Extending a lower bound as orbitals are added: one C–C π bond and two lone pairs of the anion [C-]#CF

The anion C₂F⁻ (SMILES [C-]#CF, with its heavy atoms numbered from the left). Bond lengths in Å: C1–C2 1.21. We keep 6 electrons in 6 localized RHF/cc-pVDZ orbitals, and freeze the other 16. Filled in the mean field: 1 = p(F), 2 = sp(C1), 3 = π(C1–C2). Empty: 4 = π*(C1–C2), 5 = outer sp(C1), 6 = outer π(C2–F). Outer orbitals lie beyond the valence shells.

Let a_p and b_p remove an up and a down electron from orbital p, and E_pq = a_p†a_q + b_p†b_q. Then H = Σ h_pq E_pq + ½ Σ (pq|rs) (E_pq E_rs − δ_qr E_ps) is defined by these rounded integrals, with h_pq = h_qp and (pq|rs) = (qp|rs) = (rs|pq). Any others are set to zero. That can drop small repulsion integrals. With that and the rounding, this H is only a model of the active space. Energies are in millihartree.
h11 = −2203, h22 = −1867, h33 = −1875, h44 = −1593, h55 = −889, h66 = −685, h13 = −48, h14 = −11, h16 = 210, h25 = 307, h34 = −40, h36 = 122, h46 = 59
(11|11) = 887, (11|22) = 173, (11|33) = 263, (11|44) = 271, (11|55) = 159, (11|66) = 598, (22|22) = 606, (22|33) = 376, (22|44) = 451, (22|55) = 536, (22|66) = 214, (33|33) = 479, (33|44) = 477, (33|55) = 334, (33|66) = 309, (44|44) = 518, (44|55) = 400, (44|66) = 308, (55|55) = 504, (55|66) = 196, (66|66) = 473
(13|13) = 3, (14|14) = 14, (16|16) = 128, (23|23) = 25, (24|24) = 60, (25|25) = 117, (26|26) = 3, (34|34) = 127, (35|35) = 9, (36|36) = 28, (45|45) = 21, (46|46) = 21, (56|56) = 3
(11|13) = 8, (11|14) = 82, (11|16) = −205, (11|25) = −15, (11|34) = −67, (11|36) = 8, (11|46) = −53, (22|13) = −15, (22|14) = −25, (22|25) = −145, (22|34) = 116, (22|36) = −33, (22|46) = 2, (33|13) = −3, (33|14) = −20, (33|25) = −70, (33|34) = −23, (33|36) = −65, (33|46) = 21, (44|13) = −6, (44|14) = −22, (44|16) = −7, (44|25) = −107, (44|34) = 15, (44|36) = −65, (44|46) = 15, (55|13) = −13, (55|14) = −22, (55|25) = −118, (55|34) = 103, (55|36) = −27, (66|13) = 6, (66|14) = 39, (66|16) = −104, (66|25) = −23, (66|34) = −58, (66|36) = −12, (66|46) = −23
(12|23) = −3, (12|24) = −5, (12|45) = 2, (13|16) = 4, (13|25) = 5, (13|34) = −13, (13|36) = 2, (14|16) = −33, (14|25) = 8, (14|34) = −7, (14|36) = 5, (14|46) = −8, (15|45) = −2, (16|34) = 4, (16|36) = −2, (16|46) = 20, (23|24) = 35, (23|26) = 2, (23|35) = −6, (23|45) = −14, (23|56) = 7, (24|26) = 5, (24|35) = −11, (24|45) = −22, (24|56) = 11, (25|34) = −47, (25|36) = 17, (25|46) = 11, (26|35) = 2, (26|45) = 3, (26|56) = 2, (34|36) = 11, (34|46) = −24, (35|45) = 13, (36|46) = −12, (45|56) = −2

We have numbered the empty orbitals roughly in order of falling occupation, from a preliminary diagonalization of the whole active space. We begin with orbitals 1 to 5, dropping every term of H that has another, and then bring back orbital 6. H, E₀, the operators and the sums over orbitals always refer to the orbitals kept so far.

E₀ is the lowest energy of this finite-basis H for 6 electrons with total spin 0. ⟨H⟩ is linear in the moments γ_pq = ⟨E_pq⟩ and Γ(pq|rs) = ⟨E_pq E_rs⟩ − δ_qr γ_ps, the spin-free one- and two-electron reduced density matrices (RDMs). As H is real, we can take the state to be real, with γ_pq = γ_qp and Γ(pq|rs) = Γ(rs|pq) = Γ(qp|sr). Minimizing ⟨H⟩ over all values of the moments that meet a chosen set of necessary conditions is a semidefinite program, and gives a lower bound (the variational 2-RDM method, or bootstrap).

Our operators are the excitations E_pq, the triplet excitations M_pq = √6 b_p†a_q, the singlet pairs S_pq = b_q a_p + b_p a_q, the triplet pairs T_pq = √6 a_q a_p, the hole pairs S† and T†, and c_p = √2 a_p and c†. The square roots only clear fractions. Averaging a state over all directions of its spin leaves γ and Γ unchanged, so we always do so, for trial states too. Then γ and Γ determine the averages of our operators' products. Normal ordering gives
⟨E_pq†E_rs⟩ = δ_pr γ_qs + Γ(qp|rs)
⟨M_pq†M_rs⟩ = 3δ_pr γ_qs − Γ(qp|rs) − 2Γ(qs|rp)
⟨S_pq†S_rs⟩ = Γ(pr|qs) + Γ(ps|qr)
⟨T_pq†T_rs⟩ = Γ(pr|qs) − Γ(ps|qr)
For holes, add 2δ_pq w_rs + 2δ_rs w_pq − δ_ps w_rq − δ_rq w_ps to each Γ(pq|rs), where w = δ − γ.

The N-representability conditions that we impose are:
- Sum rules, two for the number of electrons and one for the total spin: Σ γ_pp = 6, Σ_r Γ(pq|rr) = 5γ_pq and Σ_r Γ(pr|rq) = −γ_pq.
- Box bounds: 0 ≤ γ_pp ≤ 2, 0 ≤ Γ(pp|qq) ≤ 4, and any other γ is within ±1 and Γ within ±2.
- ⟨A†A⟩ ≥ 0 for each single operator A above.
- The square O†O has ⟨O†O⟩ ≥ 0 for every real combination O of the operators in a chosen basis, so that their moment matrix ⟨A†B⟩ is positive semidefinite. It has a block for each type of operator, and the constant 1 counts as type E. Complete blocks give the P (S, T), Q (S†, T†) and G (E, M) conditions.

This H is small enough to diagonalize, so we do that first. To make a trial state, we take the main kets of the exact lowest state, and optimize and round their amplitudes. This trial state, which we don't normalize, gives an upper bound. In its kets, pq creates the singlet pair a_p†b_q† + a_q†b_p†, and pp creates a_p†b_p†.
ψ = 200|11 22 33⟩ − 29|11 22 44⟩ − 13|11 33 55⟩ − 11|11 33 44⟩ + 6|11 25 34⟩ + 3|11 24 35⟩ − 3|13 22 44⟩ + 2|11 44 55⟩ − |11 25 44⟩ − |14 25 33⟩
Its energy is U ≈ −6759.981, and its correlation energy, counted from its first ket, is 34. The orbitals hold 2.00, 1.98, 1.96, 0.05 and 0.01 electrons. By the gap we mean U minus the lower bound, and by a gain or loss a rise or fall of the lower bound. We also solve with complete blocks beforehand, and use that bound and E₀ to judge our progress and decide when to stop.

We start with the operators that come nearest to annihilating ψ, those whose ⟨A†A⟩ in ψ is under 0.5 times its average over all states with this number and spin:
Block E: all but the constant, E11, E22, E33, E41, E42, E43, E51, E52 and E53
Block M: all but M41, M42, M43, M51, M52 and M53
Block S: all but S11, S12, S13, S22, S23 and S33
Block S†: all but S44†, S45† and S55†
Block T: all but T12, T13 and T23
Block T†: all but T45†
Block c: c4, c5
Block c†: c1†, c2†, c3†
The bound is then −7678.

At each step we look for single operators or small groups that would rule out the current minimizer, and shortlist them, mainly by cheap estimates that use ψ. We try each candidate by solving again, and keep the one that raises the bound most per operator. Those that we show or work through are picked afterwards: the winner, and a sample that favours large gains and violations. Choices are made before rounding, and ties or very near ties are broken arbitrarily. Gains, losses and computed bounds follow from the rounded gaps, so a very small gain or loss shows as zero. Moments, matrix entries, weights and other diagnostics are each rounded from unrounded values, so they can disagree in the last digits, or show as zero when small. Numbers are computed in floating point unless they are called proved. Proved bounds are rounded outwards, and the windows between them come from the printed numbers, as do percentages. By the minimizer we mean the optimal moments, taken near their analytic centre if they aren't unique.

In tables, O combines the new operators, and perhaps some already in the basis, so that its square has a negative average at the minimizer.

Steps 1 to 3, showing only what we keep:
step | gap | add | O | ⟨O†O⟩ | in ψ | gain
1 | 918 | E43 | E14 + E25 − E43 | −6.0 | 1.7 | 434
2 | 484 | S22 | S55 + 0.6 S22 | −3.4 | 1.1 | 328
3 | 156.0 | M42 | M15 − 0.5 M42 | −2.6 | 1.4 | 65.0

The dual solution is a certificate: it writes ⟨H⟩ as the bound plus nonnegative terms, such as weighted squares. A term's slack is its value in ψ, so the slacks add up to the gap and show where the bound, or ψ, falls short. In a tight certificate, an operator's square can therefore have a large weight only if the operator nearly annihilates ψ. A certificate's split into squares isn't unique, so squares that we quote in different places can come from different splits.

Step 4. The gap is 91.0. We try 24 candidates, and show 9.
Slack in each block or other part of the certificate, leaving out any that rounds to zero: box bounds 62, E 11, M 8, S 7, S† 3.
Terms with most slack, taking at most one from each block: 14(2 + Γ(14|14)) has 28; 9.0(2 + Γ(35|35)) has 18; 8.0(2 − Γ(15|24)) has 16.
(a) The minimizer has Γ(14|14) = −2 (0.00 in ψ; coefficient 14 in ⟨H⟩, counting every term with this moment), γ11 = 2.00, γ44 = 0.07 and Γ(14|41) = −0.07. For O = E14 + 0.6 E41,
⟨O†O⟩ = [γ44 + Γ(14|41)] + 0.36[γ11 + Γ(14|41)] + 1.2Γ(14|14) = 0.00 + 0.69 − 2.40 = −1.71, against 0.70 in ψ.
Adding E41 would constrain Γ(14|14), whose box-bound term has slack 28. It gains 42.9.
(b) The minimizer has Γ(11|11) = 2.00 and Γ(44|44) = 0.01. For O = S44 + 0.6 S11,
⟨O†O⟩ = 2Γ(44|44) + 0.72Γ(11|11) + 2.4Γ(14|14) = 0.02 + 1.44 − 4.80 = −3.34, against 1.5 in ψ.
Adding S11 would constrain Γ(14|14), whose box-bound term has slack 28. It gains 27.0.
(c) The minimizer has Γ(15|24) = 2 (0.01 in ψ; coefficient 0 in ⟨H⟩) and Γ(14|25) = −1.06 (−0.02 in ψ; coefficient 16 in ⟨H⟩). For A = T12† and B = T45†,
⟨A†A⟩ = 6 − 3γ11 − 3γ22 + Γ(11|22) − Γ(12|21) = 0.00
⟨A†B⟩ = Γ(14|25) − Γ(15|24) = −3.06, ⟨B†B⟩ = 6 − 3γ44 − 3γ55 + Γ(44|55) − Γ(45|54) = 5.73
So O = A + 0.4B has ⟨O†O⟩ = −1.5, against 0.91 in ψ.
Adding T45† would constrain Γ(15|24), whose box-bound term has slack 16. It gains 16.1.
Gains from other candidates: E51 → 15.3; E52 → 19.9; M41 → 41.2; M53 → 20.1; S44† → 40.8; S55† → 17.6.
We keep E41, which moves an electron from p(F) to π*(C1–C2). The new certificate has E41 in the square of E34 − 0.78 E25 − 0.68 E14 − 0.1 E41 + …, with weight 101, and its cross terms with E41 supply all of the coefficient 14 of Γ(14|14) in ⟨H⟩.

Step 5. The gap is 48.1. We try 23 candidates, and show 8.
Terms with most slack: 9.0(2 + Γ(35|35)) has 18; the square of E34 − 0.43 E25 + 0.28 E43 + 0.11 E55 + … with weight 220 has 9; the square of M35 + 0.69 M23 − 0.55 M24 + 0.38 M45 + … with weight 65 has 5.
(a) The minimizer has Γ(35|35) = −2 (0.00 in ψ; coefficient 9 in ⟨H⟩), Γ(33|33) = 1.86 and Γ(55|55) = 0.03. For O = S55 + 0.6 S33,
⟨O†O⟩ = 2Γ(55|55) + 0.72Γ(33|33) + 2.4Γ(35|35) = 0.06 + 1.34 − 4.80 = −3.40, against 1.4 in ψ.
Adding S33 gains 30.7.
(b) The minimizer has γ33 = 1.93, γ55 = 0.03 and Γ(35|53) = −0.02. For O = E35 + 0.6 E53,
⟨O†O⟩ = [γ55 + Γ(35|53)] + 0.36[γ33 + Γ(35|53)] + 1.2Γ(35|35) = 0.01 + 0.69 − 2.40 = −1.70, against 0.70 in ψ.
Adding E53 gains 18.7.
(c) The minimizer has Γ(24|35) = 0.32 (0.00 in ψ; coefficient −22 in ⟨H⟩), Γ(22|33) = 3.84, Γ(23|32) = −1.90, Γ(25|34) = 0.14, Γ(44|55) = 0.04 and Γ(45|54) = −0.01. For O = S45 − 0.2 S23,
⟨O†O⟩ = [Γ(44|55) + Γ(45|54)] + 0.04[Γ(22|33) + Γ(23|32)] − 0.4[Γ(24|35) + Γ(25|34)] = 0.030 + 0.078 − 0.184 = −0.076, against 0.047 in ψ.
Adding S23 gains 1.9.
Gains from other candidates: E42 → 3.6; M43 → 13.6; M52 → 2.9; M53 → 20.6; S55† → 18.0.
We keep S33, which takes a singlet pair from π(C1–C2). To see why S44 and S33 go together, note that S44|11 22 44⟩ = S33|11 22 33⟩. These kets have amplitudes −29 and 200 in ψ, so they cancel in S44 + 0.14 S33. Its square averages to 0.014 in ψ, against 0.10 for S44 alone. The new certificate has S33 in the square of S44 + 0.15 S33 − 0.11 S34 + 0.11 S55 + …, with weight 131, and its cross terms with S33 supply 81 of the coefficient 127 of Γ(34|34) in ⟨H⟩.

Steps 6 to 10, showing only what we keep:
step | gap | add | O | ⟨O†O⟩ | in ψ | gain
6 | 17.43 | E52 | E25 − E34 − 0.2 E43 + 0.2 E52 | −0.083 | 0.019 | 6.15
7 | 11.28 | S23 | S45 − 0.2 S23 | −0.082 | 0.047 | 3.14
8 | 8.14 | S44† | S33† + 0.7 S22† + 0.2 S44† | −0.11 | 0.010 | 3.69
9 | 4.45 | S55† | S22† + 0.1 S55† + 0.06 S44† | −0.013 | 0.0053 | 1.15
10 | 3.30 | M43, M52 | M25 − M34 + 0.2 M43 − 0.1 M52 | −0.074 | 0.014 | 1.23

With 11 operators added, the gap is 2.069. We stop here, and accept this gap against the 1.443 that complete blocks would leave. We try removing each operator in turn, and drop 36 that add little. We keep these, with a gap of 2.182:
Block E: all but the constant, E11, E21, E22, E31, E33, E42, E51, E53 and E55
Block M: all but M11, M13, M14, M15, M21, M31, M33, M41, M45, M51 and M53
Block S: S22, S25, S33, S44, S55
Block S†: all but S24† and S45†
Block T†: T13†, T14†, T25†, T34†

The sum-of-squares certificate for the conditions that we chose, rounded to rational numbers and verified in exact arithmetic, proves E₀ ≥ −6762.164.

With the trial state, we have proved −6762.164 ≤ E₀ ≤ −6759.980, a window of 2.184, or 6.4% of ψ's correlation energy. Our earlier diagonalization gave E₀ ≈ −6760.283, so the lower bound is off by 1.881 and the upper by 0.303.

Now bring back orbital 6, outer π(C2–F). That can lower E₀, so the last lower bound need not hold.

As before, we first diagonalize H, solve with complete blocks, and make a trial state:
ψ = 500|11 22 33⟩ − 72|11 22 44⟩ − 33|11 33 55⟩ − 26|11 33 44⟩ − 22|22 33 66⟩ + 15|11 25 34⟩ + 7|11 24 35⟩ − 7|13 22 44⟩ + 7|22 33 46⟩ + 6|11 44 55⟩ + 4|11 22 34⟩ − 4|11 22 46⟩ − 4|11 22 66⟩ − 4|22 33 44⟩ − 3|11 25 36⟩ − 3|11 25 44⟩ + 3|22 44 66⟩ − 2|14 25 33⟩
Its energy is U ≈ −6767.489, and its correlation energy, counted from its first ket, is 41. The orbitals hold 1.99, 1.98, 1.96, 0.05, 0.01 and 0.00 electrons, each rounded separately.

With the basis that we have, the bound is −11804.

No operator in the basis acts on the new orbital yet. So for as long as box bounds account for over 30% of the gap, we try whole classes of operators that do, and keep the class that gains most per operator if it closes at least a fifth of the gap. The gap is 5037.
Slack by part: box bounds 4961, single operators 2, E 10, M 33, S† 31.
Terms with most slack: 326(2 − Γ(11|16)) has 652; 176(2 − Γ(34|66)) has 352; 124(2 − Γ(16|66)) has 248.
The off-diagonal moments that lower the minimizer's energy most, relative to ψ, are Γ(11|16) = 2 (0.00 in ψ; coefficient −410 in ⟨H⟩), Γ(16|66) = 2 (0.00 in ψ; coefficient −208 in ⟨H⟩) and Γ(34|55) = −1.89 (0.00 in ψ; coefficient 206 in ⟨H⟩).
add | gain
E16, E26, E36, E46, E56 | 1583
E16, E26, E36, E46, E56, E61, E62, E63, E64, E65, E66 | 3246
E61, E62, E63, E64, E65 | 1556
M16, M26, M36, M46, M56 | 1930
M16, M26, M36, M46, M56, M61, M62, M63, M64, M65, M66 | 3178
M61, M62, M63, M64, M65 | 1579
S16, S26, S36, S46, S56, S66 | 1417
S16†, S26†, S36†, S46†, S56†, S66† | 3648
T16, T26, T36, T46, T56 | 361
T16†, T26†, T36†, T46†, T56† | 147
We keep S16†, S26†, S36†, S46†, S56† and S66†.

The gap is 1389.
Off the diagonal, the energy is lowered most by Γ(34|55) = −1.98 (0.00 in ψ; coefficient 206 in ⟨H⟩), Γ(36|44) = 2 (0.00 in ψ; coefficient −130 in ⟨H⟩) and Γ(34|66) = 2 (0.00 in ψ; coefficient −116 in ⟨H⟩).
add | gain
E16, E26, E36, E46, E56 | 908
E16, E26, E36, E46, E56, E61, E62, E63, E64, E65, E66 | 1347
E61, E62, E63, E64, E65 | 524
M16, M26, M36, M46, M56 | 883
M16, M26, M36, M46, M56, M61, M62, M63, M64, M65, M66 | 1174
M61, M62, M63, M64, M65 | 313
S16, S26, S36, S46, S56, S66 | 319
T16, T26, T36, T46, T56 | 438
T16†, T26†, T36†, T46†, T56† | 394
We keep E16, E26, E36, E46 and E56.

Steps 1 to 4, showing only what we keep:
step | gap | add | O | ⟨O†O⟩ | in ψ | gain
1 | 481 | E66 | E66 − 0.8 E34 − 0.6 E43 | −4.1 | 0.47 | 378
2 | 102.8 | E64 | E46 + E64 | −3.0 | 0.06 | 31.4
3 | 71.4 | E55 | E46 − E55 | −3.4 | 0.03 | 25.7
4 | 45.7 | M16 | M16 + M22 | −3.7 | 0.02 | 12.3

If a square averages to −v at the minimizer, forcing it up to zero should raise the bound by about kv²/2, where k is its stiffness. A new operator often gains more than that, since it allows other squares too. One extra solve gives the stiffness of every square: 1/k = gᵀ(∇²Φ)⁻¹g, where g is the gradient of that average with respect to the independent moments, and Φ = −μ Σ log det is the interior-point solver's barrier, summed over the blocks and scalar inequalities, at the central path's point with μ = gap/200. These estimates can be a poor guide, so we leave them out at steps where box bounds account for much of the gap, and out of a step's table, or its set of worked examples, if that has an estimate far above the gap.

Step 5. The gap is 33.4. We try 30 candidates, and show 9.
Terms with most slack: the square of S11† + 0.42 S33† + 0.32 S14† + 0.23 S16† + … with weight 118 has 10; the square of E36 + 0.83 E66 + 0.63 E25 − 0.59 E34 + … with weight 74 has 5.
(a) The minimizer has Γ(24|56) = −0.21 (0.00 in ψ; coefficient 22 in ⟨H⟩), Γ(22|55) = 0.00, Γ(25|52) = 0.00, Γ(26|54) = 0.00, Γ(44|66) = 0.06 and Γ(46|64) = −0.02. For O = S25 + 0.9 S46,
⟨O†O⟩ = [Γ(22|55) + Γ(25|52)] + 0.81[Γ(44|66) + Γ(46|64)] + 1.8[Γ(24|56) + Γ(26|54)] = 0.00 + 0.03 − 0.38 = −0.35, against 0.006 in ψ.
Adding S46 would give the enlarged matrix the lowest eigenvalue −0.19, whose eigenvector's square has stiffness 270, which suggests a gain of 4.9. It gains 3.3.
(b) The minimizer has Γ(56|56) = −1.48 (0.00 in ψ; coefficient 3 in ⟨H⟩), γ55 = 0.03, γ66 = 0.04, Γ(55|66) = 0.04 and Γ(56|65) = −0.02. For O = M56 − M65,
⟨O†O⟩ = [3γ66 − 2Γ(55|66) − Γ(56|65)] + [3γ55 − 2Γ(55|66) − Γ(56|65)] + 6Γ(56|56) = 0.06 + 0.03 − 8.88 = −8.79, against 0.05 in ψ.
Adding M56 and M65 would give eigenvalue −4.4 and stiffness 0.39, so we expect 3.8. They gain 6.0, and separately they gain 0.1 and 3.1.
(c) For O = E56 + E65,
⟨O†O⟩ = [γ66 + Γ(56|65)] + [γ55 + Γ(56|65)] + 2Γ(56|56) = 0.02 + 0.01 − 2.96 = −2.93, against 0.02 in ψ.
Adding E65 would give eigenvalue −1.5 and stiffness 3.6, so we expect 4.1. It gains 6.8.
Gains from other candidates: M14 → 1.8; M21 → 3.2; M36 → 1.3; M65 → 3.1; S66 → 3.5; T25 and T46 → 3.0.
We keep E65, which moves an electron from outer sp(C1) to outer π(C2–F). Since E65 takes an electron from the nearly empty outer sp(C1), it nearly annihilates ψ, and its square averages to only 0.012 there. The new certificate has E65 in the square of E65 + 0.7 E35 − 0.68 E12 + 0.58 E15 + …, with weight 21.

Step 6. The gap is 26.56. We try 32 candidates, and show 10.
Slack by part: box bounds 0.1, single operators 0.8, E 10.3, M 2.4, S 0.6, S† 11.7, T† 0.7.
add | lowest eigenvector of the enlarged matrix | eigenvalue −v | eigenvector's square in ψ | k | kv²/2 | gain
E11 | 0.6 E66 − 0.5 E34 − 0.4 E16 + 0.05 E11 + … | −0.0075 | 0.017 | 8600 | 0.24 | 0.83
E11, E22 | 0.5 E11 − 0.5 E22 + 0.4 E66 + 0.4 E14 + … | −0.10 | 0.010 | 250 | 1.3 | 11.88
E21 | 0.7 E21 − 0.7 E26 − 0.2 E24 − 0.2 E56 + … | −0.043 | 0.0083 | 190 | 0.18 | 1.08
E61 | 0.7 E16 − 0.5 E66 − 0.3 E36 + 0.1 E61 + … | −0.028 | 0.022 | 3600 | 1.4 | 2.79
E63 | 0.6 E25 + 0.6 E36 + 0.4 E13 + 0.2 E63 + … | −0.057 | 0.062 | 1600 | 2.6 | 4.99
M14 | 0.7 M14 + 0.6 M22 − 0.4 M44 + 0.09 M16 + … | −0.15 | 0.004 | 34 | 0.38 | 0.92
M21 | 0.7 M21 + 0.7 M24 − 0.3 M23 + 0.08 M54 + … | −0.16 | 0.029 | 63 | 0.81 | 2.05
M56 | 0.6 M24 − 0.6 M23 − 0.5 M56 − 0.2 M35 + … | −0.015 | 0.016 | 620 | 0.07 | 0.38
S66 | 0.8 S66 + 0.5 S44 − 0.3 S55 + 0.2 S33 + … | −0.12 | 0.035 | 87 | 0.63 | 1.36
S24† | 0.7 S24† − 0.6 S12† − 0.2 S26† + 0.2 S23† + … | −0.11 | 0.006 | 130 | 0.79 | 3.47
We keep E11 and E22. The sum E11 + E66 counts the electrons in p(F) and outer π(C2–F) together, and that number fluctuates much less than its parts: its variance is 0.0016 in ψ, against 0.010 for E11 alone. The new certificate has E11 in the square of E66 − 0.69 E34 − 0.67 E55 + 0.63 E11 + …, with weight 136.

Step 7. The gap is 14.68. We try 30 candidates, and show 11.
Slack by part: single operators 1.1, E 6.1, M 1.2, S 0.2, S† 5.8, T† 0.3.
(a) The minimizer has Γ(36|36) = −0.13 (−0.02 in ψ; coefficient 28 in ⟨H⟩), Γ(46|46) = −0.010 (0.003 in ψ; coefficient 21 in ⟨H⟩), Γ(33|33) = 1.93, Γ(34|34) = −0.29, Γ(44|44) = 0.057 and Γ(66|66) = 0.005. For O = S66 + 0.8 S44 + 0.2 S33,
⟨O†O⟩ = 2Γ(66|66) + 1.28Γ(44|44) + 0.08Γ(33|33) + 3.2Γ(46|46) + 0.8Γ(36|36) + 0.64Γ(34|34) = 0.010 + 0.073 + 0.154 − 0.032 − 0.104 − 0.186 = −0.085, against 0.041 in ψ.
Adding S66 would give eigenvalue −0.061 and stiffness 200, so we expect 0.37. It gains 0.49.
(b) The minimizer has Γ(16|16) = −0.158 (−0.09 in ψ; coefficient 128 in ⟨H⟩), γ11 = 1.99, γ16 = 0.04, γ66 = 0.0086, Γ(16|61) = 0 and Γ(16|66) = 0.004. For O = E16 − 0.4 E66 + 0.1 E61,
⟨O†O⟩ = [γ66 + Γ(16|61)] + 0.16[γ66 + Γ(66|66)] + 0.01[γ11 + Γ(16|61)] − 0.8Γ(16|66) + 0.2Γ(16|16) − 0.08[γ16 + Γ(16|66)] = 0.0086 + 0.0022 + 0.0199 − 0.0032 − 0.0316 − 0.0035 = −0.0076, against 0.0081 in ψ.
Adding E61 would give eigenvalue −0.015 and stiffness 17000, so we expect 1.9. It gains 2.66.
(c) The minimizer has γ44 = 0.072 (0.050 in ψ) and γ46 = −0.008 (0.000 in ψ; coefficient 118 in ⟨H⟩). For A = T14† and B = T16†,
⟨A†A⟩ = 6 − 3γ11 − 3γ44 + Γ(11|44) − Γ(14|41) = 0.005
⟨A†B⟩ = −3γ46 + Γ(11|46) − Γ(14|61) = 0.024, ⟨B†B⟩ = 6 − 3γ11 − 3γ66 + Γ(11|66) − Γ(16|61) = 0.018
So O = A − 0.8B has ⟨O†O⟩ = −0.022, against 0.0074 in ψ.
Adding T16† would give eigenvalue −0.018 and stiffness 2400, so we expect 0.39. It gains 0.48.
Gains from other candidates: the constant → 1.51; E21 → 0.26; E33 → 1.51; E63 → 2.56; M11 → 0.90; M26 → 0.57; M61 → 0.65; S34 → 0.07.
We keep E61, which moves an electron from p(F) to outer π(C2–F). Note that E16|22 33 66⟩ = E61|11 22 33⟩. These kets have amplitudes −22 and 500 in ψ, so they cancel in E16 + 0.044 E61. Its square averages to 0.00042 in ψ, against 0.0042 for E16 alone. The new certificate has E61 in the square of E16 − 0.25 E66 − 0.18 E36 + 0.07 E61 + …, with weight 302, and its cross terms with E61 supply 41 of the coefficient 128 of Γ(16|16) in ⟨H⟩.

Step 8. The gap is 12.02. We try 29 candidates, and show 11.
Terms with most slack: the square of S33† + 0.99 S11† − 0.26 S34† − 0.22 S16† + … with weight 79 has 2.1; the square of E36 + 0.6 E66 − 0.41 E16 + 0.31 E25 + … with weight 159 has 2.0.
(a) The minimizer has Γ(23|56) = −0.010 (0.000 in ψ; coefficient 14 in ⟨H⟩) and Γ(33|66) = 0.001 (0.008 in ψ). For A = S36 and B = S25,
⟨A†A⟩ = Γ(33|66) + Γ(36|63) = 0.002
⟨A†B⟩ = Γ(23|56) + Γ(26|53) = −0.0092, ⟨B†B⟩ = Γ(22|55) + Γ(25|52) = 0.006
So O = A + 0.8B has ⟨O†O⟩ = −0.0089, against 0.0074 in ψ.
Adding S36 would give eigenvalue −0.0059 and stiffness 2900, so we expect 0.05. It gains 0.08.
(b) The minimizer has Γ(25|36) = −0.12 (−0.02 in ψ; coefficient 34 in ⟨H⟩) and Γ(36|36) = −0.13 (−0.02 in ψ; coefficient 28 in ⟨H⟩). For A = E36, B = E25, C = E52 and D = E63,
⟨A†A⟩ = γ66 + Γ(36|63) = 0.010
⟨A†B⟩ = Γ(25|63) = 0.007, ⟨B†B⟩ = γ55 + Γ(25|52) = 0.020
⟨A†C⟩ = Γ(25|36) = −0.122, ⟨B†C⟩ = Γ(25|25) = −0.14, ⟨C†C⟩ = γ22 + Γ(25|52) = 1.98
⟨A†D⟩ = Γ(36|36) = −0.133, ⟨B†D⟩ = Γ(25|36) = −0.12, ⟨C†D⟩ = Γ(25|63) = 0.01, ⟨D†D⟩ = γ33 + Γ(36|63) = 1.94
So O = A + 0.6B + 0.1C + 0.1D has ⟨O†O⟩ = −0.017, against 0.020 in ψ.
Adding E63 would give eigenvalue −0.017 and stiffness 12000, so we expect 1.7. It gains 2.52.
(c) The minimizer has Γ(36|36) = −0.133 (−0.02 in ψ; coefficient 28 in ⟨H⟩), Γ(33|33) = 1.94 and Γ(66|66) = 0.0050. For O = S66 + 0.07 S33,
⟨O†O⟩ = 2Γ(66|66) + 0.0098Γ(33|33) + 0.28Γ(36|36) = 0.0100 + 0.0190 − 0.0372 = −0.0082, against 0.023 in ψ.
Adding S66 would give eigenvalue −0.060 and stiffness 270, so we expect 0.49. It gains 0.60.
Gains from other candidates: M11 → 0.36; M26 → 0.38; M33 → 0.53; M36 and M63 → 0.42; M53 → 0.07; M63 → 0.15; M66 → 0.11; T16† → 0.45.
We keep E63, which moves an electron from π(C1–C2) to outer π(C2–F).

Step 9. The gap is 9.50. We try 29 candidates, and show 7.
Off the diagonal, the energy is lowered most by Γ(11|16) = 0.012 (0.000 in ψ; coefficient −410 in ⟨H⟩), Γ(16|16) = −0.122 (−0.087 in ψ; coefficient 128 in ⟨H⟩), Γ(25|34) = 0.122 (0.090 in ψ; coefficient −94 in ⟨H⟩) and Γ(22|25) = 0.012 (0.002 in ψ; coefficient −290 in ⟨H⟩).
add | eigenvector | −v | in ψ | k | kv²/2 | gain
1 | 0.6 E46 − 0.3 E55 − 0.2 E22 + 0.6 + … | −0.0060 | 0.0051 | 27000 | 0.49 | 1.42
E33 | 0.6 E46 + 0.4 E33 + 0.4 E44 + 0.2 E64 + … | −0.024 | 0.0080 | 2100 | 0.60 | 1.42
E53 | 0.9 E26 − 0.2 E35 − 0.2 E24 + 0.06 E53 + … | −0.0057 | 0.0080 | 5100 | 0.08 | 0.17
M11 | 0.7 M11 − 0.6 M22 − 0.2 M55 + 0.2 M44 + … | −0.010 | 0.0031 | 6800 | 0.34 | 0.48
S46 | 0.7 S44 + 0.7 S46 + 0.2 S55 + 0.1 S33 + … | −0.028 | 0.0030 | 760 | 0.30 | 0.44
S66 | 0.7 S66 + 0.6 S44 − 0.3 S55 + 0.1 S33 + … | −0.036 | 0.010 | 290 | 0.19 | 0.27
T16, T36 | 0.7 T16 − 0.7 T36 | −0.0068 | 0.0068 | 6500 | 0.15 | 0.41
We keep the constant.

Step 10. The gap is 8.08. We try 29 candidates, and show 6.
Terms with most slack: the square of E25 + 0.64 E36 + 0.57 E66 + 0.43 E11 + … with weight 136 has 1.4; the square of S11† + 0.61 S33† + 0.3 S22† − 0.2 S34† + … with weight 121 has 0.7; the square of M22 − 0.34 M44 − 0.32 M34 + 0.17 M55 + … with weight 48 has 0.34.
add | eigenvector | −v | in ψ | k | kv²/2 | gain
E42 | 0.8 E24 + 0.3 E65 − 0.3 E35 + 0.07 E42 + … | −0.0090 | 0.0039 | 2100 | 0.09 | 0.40
M11 | 0.7 M11 − 0.5 M22 − 0.3 M55 + 0.2 M16 + … | −0.0054 | 0.0025 | 12000 | 0.17 | 0.32
M14 | 0.6 M14 + 0.6 M22 − 0.4 M44 − 0.1 M55 + … | −0.025 | 0.0052 | 36 | 0.01 | 0.05
M46 | 0.7 M46 − 0.5 M25 + 0.3 M44 + 0.2 M34 + … | −0.0080 | 0.0062 | 860 | 0.03 | 0.07
S66 | 0.7 S66 + 0.6 S44 − 0.4 S55 + 0.1 S33 + … | −0.029 | 0.010 | 350 | 0.15 | 0.21
T16†, T36† | 0.8 T16† − 0.4 T14† + 0.3 T34† + 0.2 T36† + … | −0.0061 | 0.0013 | 13000 | 0.24 | 0.37
We keep E42, which moves an electron from sp(C1) to π*(C1–C2). Note that E24|11 33 44⟩ = E42|11 22 33⟩. These kets have amplitudes −26 and 500 in ψ, so they cancel in E24 + 0.052 E42. Its square averages to 0.00040 in ψ, against 0.0056 for E24 alone.

Steps 11 to 13, showing only what we keep:
step | gap | add | O | ⟨O†O⟩ | in ψ | gain
11 | 7.68 | M11 | M11 − 0.9 M22 − 0.4 M55 | −0.0088 | 0.0051 | 0.28
12 | 7.40 | M31 | M11 + 0.2 M31 | −0.0047 | 0.0015 | 0.48
13 | 6.92 | S45† | S23† + 0.1 S56† − 0.07 S45† | −0.0069 | 0.019 | 0.27

With 25 operators added, the gap is 6.65. We stop here to keep the program small. We try removing each operator in turn, and drop 14 that add little. We keep these, with a gap of 6.73:
Block E: all but E21, E31, E33, E51, E53 and E62
Block M: M11, M16, M22, M25, M31, M34, M43, M44, M52, M55
Block S: S22, S33, S44, S55
Block S†: all but S12†, S15†, S24†, S26† and S35†
Block T†: T25†, T34†

The sum-of-squares certificate for the conditions that we chose, rounded to rational numbers and verified in exact arithmetic, proves E₀ ≥ −6774.23. These are some of its main squares:
weight | operator | slack
401 | S11† − 0.09 S16† + 0.09 S13† + 0.07 S14† + … | 0.3
344 | E25 − 0.17 E34 + 0.12 E66 + 0.11 E11 + … | 0.5
156 | E34 + 0.58 E55 + 0.55 E22 − 0.78 + … | 0.7
123 | S22† + 0.16 S33† + 0.09 S44† + 0.08 S34† + … | 0.2
61 | S33† − 0.25 S34† − 0.18 S16† + 0.17 S14† + … | 0.4
Since S11† puts an electron into the nearly full p(F), it nearly annihilates ψ, and its square averages to only 0.0094 there.

With the trial state, we have proved −6774.23 ≤ E₀ ≤ −6767.48, a window of 6.75, or 16% of ψ's correlation energy. Our earlier diagonalization gave E₀ ≈ −6767.89, so the lower bound is off by 6.34 and the upper by 0.41.

Here is a summary, with the gaps that complete blocks would leave, alone and with the T1 and T2 conditions (⟨O†O + OO†⟩ ≥ 0 for every cubic O):
orbitals | operators kept | gap | with P, Q and G | with T1 and T2 too
5 | 52 | 2.182 | 1.443 | 0.303
6 | 63 | 6.73 | 3.13 | 0.413